The saturation field of the ionic Hubbard model on the Kekulé honeycomb lattice

Spin-½ electrons move on an infinite two-dimensional lattice with sites A, B, C, D, E and F in each cell. Each cell's bonds, with the far end's cell offset in brackets, are of two types:
  α (in hexagons): A–B, A–F, B–C, C–D, D–E, E–F, with t = 1
  β (between hexagons): A–D(1,0), B–E(0,1), F–C(1,−1), with t = 0.5
Each site has three bonds.

  H = −Σ_bonds t T_ij + Σ_sites [(U/2) q_i² + ε q_i],

with T_ij = Σ_σ (c†_iσ c_jσ + h.c.) and q_i = n_i − 1. Here U = 8; ε = −3 on A, C and E; ε = 3 on B, D and F. There is n = 1 electron per site. A field adds −ω times the total Sᶻ. What is the least ω = ω_c at which the state with all spins up is a ground state?

Bounds are rounded outwards (lower ones down, upper ones up), and Lanczos's values of Δ up; a tiny safety margin can shift even round values. Percentages come from the printed bounds.

A lower bound on ω_c. The polarized state cannot hop, and is an eigenstate of H with energy 0 per site. If one flipped spin changes H by Δ, a dilute gas of them wins for ω < −Δ. Apply S⁻_A − S⁻_B + S⁻_C − S⁻_D + S⁻_E − S⁻_F, summed over the cells R with phase exp(ik·R) at k = (0, 0). Lanczos's recursion from this state has the diagonal elements 0, 8, 8, 8, 8 and squared couplings 9, 124/3, 36/31, 118139/2511. Two vectors give Δ = 4 − √(16 + 9) ≤ −1.0000, and further ones −1.6686, −1.6801 and −1.6920.
A larger basis has every configuration, up to translation, that H reaches in a few steps from a flip within one site. With 114 of them, the lowest Δ is about −1.691 at k = (0, 0), −1.653 at (0, π/2), −1.597 at (0, π), −1.642 at (π/3, −π/3), −1.582 at (2π/3, −2π/3), −1.629 at (2π/3, 2π/3) and −1.600 at (π, π/2). At k = (0, 0) the proved bounds are:
steps | configurations | ω_c is at least
1 | 24 | 1.5550
2 | 60 | 1.6690
3 | 114 | 1.6905
4 | 186 | 1.6921
6 | 384 | 1.6924
Going on to 816 configurations adds nothing at this precision.
The flip can also fall apart. A hole at k = (0, 0) changes H by at most 0.0949, and a distant down electron at k = (0, 0) by at most 0.0949, which together prove nothing.

An upper bound. Spread the terms of one cell of H − ωSᶻ − μ Σ q_i over equivalent places in a cluster operator h, or in several (I, II, …). The whole is then a positive sum of symmetric copies of these, so if all spins up is lowest in each, it is an exact ground state. The table has the least ω for which this was proved, with each type of term's total shared equally and with the shares optimized. In equal sharing, each of several clusters counts once for every symmetric copy that it has per cell. The equivalent sites are A ~ C ~ E and B ~ D ~ F. Sites are named by position, so B10 is site B of cell (1,0).
row | sites | bonds | equal weights | optimized | excess over 1.6924 | seconds
(a) | A00 B00; A00 D10 | 1α; 1β | 4.001 | 3.154 | 86% | <0.1
(b) | A00 B00 E01 | 1α 1β | 3.492 | 2.623 | 55% | <0.1
(c) | A00 B00 C00 E01 | 2α 1β | 2.261 | 2.051 | 21% | 0.1
(d) | A00 B00 C00 D00 E01 | 3α 1β | 2.790 | 1.980 | 17% | 0.2
(e) | A00 B00 E01 F01 C10 D10 | 3α 3β | 2.493 | 2.493 | 47% | 0.2
(f) | A00 B00 C00 D01 E01 F01 | 4α 1β | 3.087 | 1.957 | 16% | 0.5
(g) | A00 B00 C00 D00 E00 F00 E01 | 6α 1β | 2.384 | 1.913 | 13% | 2
(h) | A00 B00 C00 D00 D01 E01 F01 | 5α 1β | 3.093 | 1.895 | 12% | 2

Row (a), with sites numbered from 1 as listed, has bonds α 12 in I and β 12 in II. At ω = 3.16 and μ = 0, take
  h on I = −6 T_12 + 9.6 q_1² + 9.6 q_2² − 7.2 q_1 + 7.2 q_2 − 7.582 Sᶻ_1 − 7.582 Sᶻ_2.
  h on II = −1.5 T_12 + 2.4 q_1² + 2.4 q_2² − 1.8 q_1 + 1.8 q_2 − 1.898 Sᶻ_1 − 1.898 Sᶻ_2.
All spins up has −7.582 and −1.898. With Sᶻ lower by ½, 1, 3/2, … the lowest levels exceed that by about 4.02, 0.01, 11.60, 15.16 on I; 1.01, 0.006, 2.90, 3.80 on II. So ω_c ≤ 3.16. The table's 3.154 has a separate certificate, not shown, with less rounded coefficients.

Row (b) has bonds α 12, β 23. At ω = 2.63 and μ = 1.066, take
  h = −6 T_12 − 1.5 T_23 + 9.387 q_1² + 2.613 q_3² + 12 q_2² − 9.39 q_1 − 2.808 q_3 + 5.802 q_2 − 7.099 Sᶻ_1 − 0.791 Sᶻ_3 − 7.89 Sᶻ_2.
All spins up has −7.89. The levels exceed that by about 0.006, 0.02, 0.03, 1.04, 10.32, 15.78. So ω_c ≤ 2.63. The table's 2.623 has a separate certificate.

Row (c) has bonds α 12 23, β 24. At ω = 2.06 and μ = 1.116, take
  h = −6(T_12 + T_23)/2 − 1.5 T_24 + 9.514(q_1² + q_3²)/2 + 2.486 q_4² + 12 q_2² − 9.997(q_1 + q_3)/2 − 2.351 q_4 + 5.652 q_2 − 5.185(Sᶻ_1 + Sᶻ_3)/2 − 0.995 Sᶻ_4 − 6.18 Sᶻ_2.
All spins up has −6.18. The levels exceed that by about 0.005, 0.02, 0.02, 0.37, 1.01, 2.97, 9.71, 12.36. So ω_c ≤ 2.06. The table's 2.051 has a separate certificate.

Row (d) has bonds α 12 23 34, β 25. At ω = 1.98 and μ = 0.702, take
  h = −2.145 T_12 − 2.962 T_23 − 0.893 T_34 − 1.5 T_25 + 2.781 q_1² + 7.157 q_3² + 2.062 q_5² + 11.876 q_2² + 0.124 q_4² − 3.067 q_1 − 5.846 q_3 − 2.193 q_5 + 6.829 q_2 + 0.065 q_4 − 1.754 Sᶻ_1 − 3.18 Sᶻ_3 − 1.006 Sᶻ_5 − 5.178 Sᶻ_2 − 0.762 Sᶻ_4.
All spins up has −5.94. The levels exceed that by about 0.03, 0.001, 0.001, 0.15, 0.32, 1.31, 2.44, 3.88, 10.09, 11.88. So ω_c ≤ 1.98.

Row (h) is best, and equal weights reach only 2.261. Result: 1.6924 ≤ ω_c ≤ 1.895. So no larger complex can lie more than 0.2026 per flip below the best of the trial states. The upper bound comes from row (h), by a separate certificate that is not shown.